Bound states of a network with twelve attractive vertices and one lead

The wires are BC, BE, CI, DG, HK of length 1; AB, GI of length 2; AD, DF, EH, HJ, KL of length 3. A half-infinite lead starts at L. A continuous ψ has the energy ∫ψ′² + Σαψ(vertex)², with α = −2 at A, B, C, D, E, F, G, H, I, J, K and L. Count the levels λ = −κ² below the continuum, and bound them.

Bounds on λ and κ are rounded outwards (lower ones down, upper ones up), and for the supersolution κ coth κℓ is rounded down and κ/sinh κℓ up. Percentages come from the printed bounds, and are rounded up.

For given vertex values, named after the vertices, the least energy is approached with ψ linear on the wires and nearly constant on the leads:

−7A²/6 + B²/2 − D²/3 − 2E²/3 − 5F²/3 − G²/2 − H²/3 − I²/2 − 5J²/3 − 2K²/3 − 5L²/3 − AB − 2AD/3 − 2BC − 2BE − 2CI − 2DF/3 − 2DG − 2EH/3 − GI − 2HJ/3 − 2HK − 2KL/3
= −(5/3)(F + D/5)² − (5/3)(J + H/5)² − (5/3)(L + K/5)² − (3/5)(K + 5H/3)² + (7/5)(H − 5E/21)² − (47/63)(E + 63B/47)² − (7/6)(A + 3B/7 + 2D/7)² + (676/329)(B − 329C/676 + 47D/676)² − (329/676)(C − D/7 + 676I/329)² − (6/35)(D + 35G/6 + 5I/6)² + (16/3)(G + I/16)² + (1243/752)I².

With eight negative squares, there are exactly eight negative levels.

Cutting every wire at its midpoint lowers all levels, and forcing ψ = 0 at a vertex's neighbours raises the lowest. Either way, each attractive vertex is left at the centre of a star, whose κ solves one equation.

vertex | cut star | pinned star
A | κ[tanh(κ) + tanh(3κ/2)] = 2, κ ≤ 1.142 | κ[coth(2κ) + coth(3κ)] = 2, κ ≥ 0.977
B | κ[2 tanh(κ/2) + tanh(κ)] = 2, κ ≤ 1.107 | unbound: Σ1/ℓ = 5/2 ≥ 2
C | κ[2 tanh(κ/2)] = 2, κ ≤ 1.544 | unbound: Σ1/ℓ = 2 ≥ 2
D, H | κ[tanh(κ/2) + 2 tanh(3κ/2)] = 2, κ ≤ 0.915 | κ[coth(κ) + 2 coth(3κ)] = 2, κ ≥ 0.392
E, K | κ[tanh(κ/2) + tanh(3κ/2)] = 2, κ ≤ 1.304 | κ[coth(κ) + coth(3κ)] = 2, κ ≥ 0.787
F, J | κ[tanh(3κ/2)] = 2, κ ≤ 2.01 | κ[coth(3κ)] = 2, κ ≥ 1.99
G, I | κ[tanh(κ/2) + tanh(κ)] = 2, κ ≤ 1.362 | κ[coth(κ) + coth(2κ)] = 2, κ ≥ 0.742
L | κ[1 + tanh(3κ/2)] = 2, κ ≤ 1.044 | κ[1 + coth(3κ)] = 2, κ ≥ 0.997

So −4.05 ≤ λ₁ ≤ −3.96.

For given vertex values, the least energy plus κ²∫ψ² is a quadratic form. Its matrix Q has the diagonal α + κ×(leads) + Σκ coth κℓ and the off-diagonals −κ/sinh κℓ. At κ = 2.01, (κ coth κℓ, κ/sinh κℓ) is (2.083, 0.549) for ℓ = 1; (2.011, 0.073) for ℓ = 2; (2.010, 0.010) for ℓ = 3. Rounded down and applied to (1, 1, 1, 1, 1, 20, 1, 1, 1, 1, 1, 1), Q gives

A: 2.021×1 − 0.073×1 − 0.010×1 = 1.938
B: 4.177×1 − 0.073×1 − 0.549×(1 + 1) = 3.006
C: 2.166×1 − 0.549×(1 + 1) = 1.068
D: 4.103×1 − 0.010×(1 + 20) − 0.549×1 = 3.344
E: 2.093×1 − 0.549×1 − 0.010×1 = 1.534
F: 0.010×20 − 0.010×1 = 0.19
G: 2.094×1 − 0.549×1 − 0.073×1 = 1.472
H: 4.103×1 − 0.010×(1 + 1) − 0.549×1 = 3.534
I: 2.094×1 − 0.549×1 − 0.073×1 = 1.472
J: 0.010×1 − 0.010×1 = 0
K: 2.093×1 − 0.549×1 − 0.010×1 = 1.534
L: 2.020×1 − 0.010×1 = 2.01

Such a positive vector with no negative row (a supersolution) makes Q positive semidefinite, so λ₁ ≥ −4.0401. In general Q has one negative pivot for each level below −κ². Take the pivots from A to L.

At κ = 2.001 they are 2.00, 4.15, 2.08, 4.08, 2.00, 0.0010, 2.00, 4.08, 1.93, 0.0010, 2.00, 2.00, and at 2 the negative ones are G's −2.0 and K's −2.0, so −4.0041 ≤ λ₁, λ₂ ≤ −4.0000.
At κ = 1.327 they are 0.668, 2.34, 0.811, 2.18, 0.537, −0.673, 0.605, 2.18, 0.0038, −0.673, 0.579, 0.651, and at 1.326 the negative ones are F's −0.67, I's −0.0019 and J's −0.67, so −1.7610 ≤ λ₃ ≤ −1.7582.
At κ = 1.104 they are 0.238, 1.63, 0.339, 1.55, −0.445, −0.897, 0.080, 1.60, 0.347, −0.897, 0.032, 0.011, and at 1.103 the negative ones are E's −0.46, F's −0.90, J's −0.90 and L's −0.039, so −1.2189 ≤ λ₄ ≤ −1.2166.
At κ = 1.088 they are 0.208, 1.55, 0.291, 1.50, −0.666, −0.913, 0.037, 1.56, −0.488, −0.913, 0.045, 0.025, and at 1.087 the negative ones are E's −0.68, F's −0.91, I's −0.58, J's −0.91 and L's −0.0011, so −1.1838 ≤ λ₅ ≤ −1.1815.
At κ = 1.023 they are 0.085, 0.862, −0.174, 1.67, 2.72, −0.979, −0.154, 1.38, 0.0021, −0.995, −1.39, 0.057, and at 1.022 the negative ones are C's −0.20, F's −0.98, G's −0.16, I's −0.015, J's −0.98 and L's −0.64, so −1.0466 ≤ λ₆ ≤ −1.0444.
At κ = 0.98 they are 0.0052, −13.7, 0.656, 1.33, 0.257, −1.03, −0.393, 1.25, −0.956, −1.02, −0.295, 0.0020, and at 0.979 the negative ones are B's −22, F's −1.0, G's −0.41, I's −1.0, J's −1.0, K's −0.30 and L's −0.00025, so −0.9604 ≤ λ₇ ≤ −0.9584.
At κ = 0.92 they are −0.105, 2.36, 0.213, 1.13, −0.701, −1.08, −0.348, 1.15, −0.122, −1.08, −0.069, 0.044, and at 0.919 the negative ones are A's −0.11, E's −0.72, F's −1.1, G's −0.35, I's −0.14, J's −1.1, K's −0.14 and L's −0.055, so −0.8464 ≤ λ₈ ≤ −0.8445.

Against those upper bounds, κ² of the deepest cut stars overstates the binding energies by at most 1.1%, 1.1%, 36%, 53%, 58%, 63%, 78% and 55%, and the supersolution, with κ set just above the numerical ground state's, overstates the first by at most 1.1%.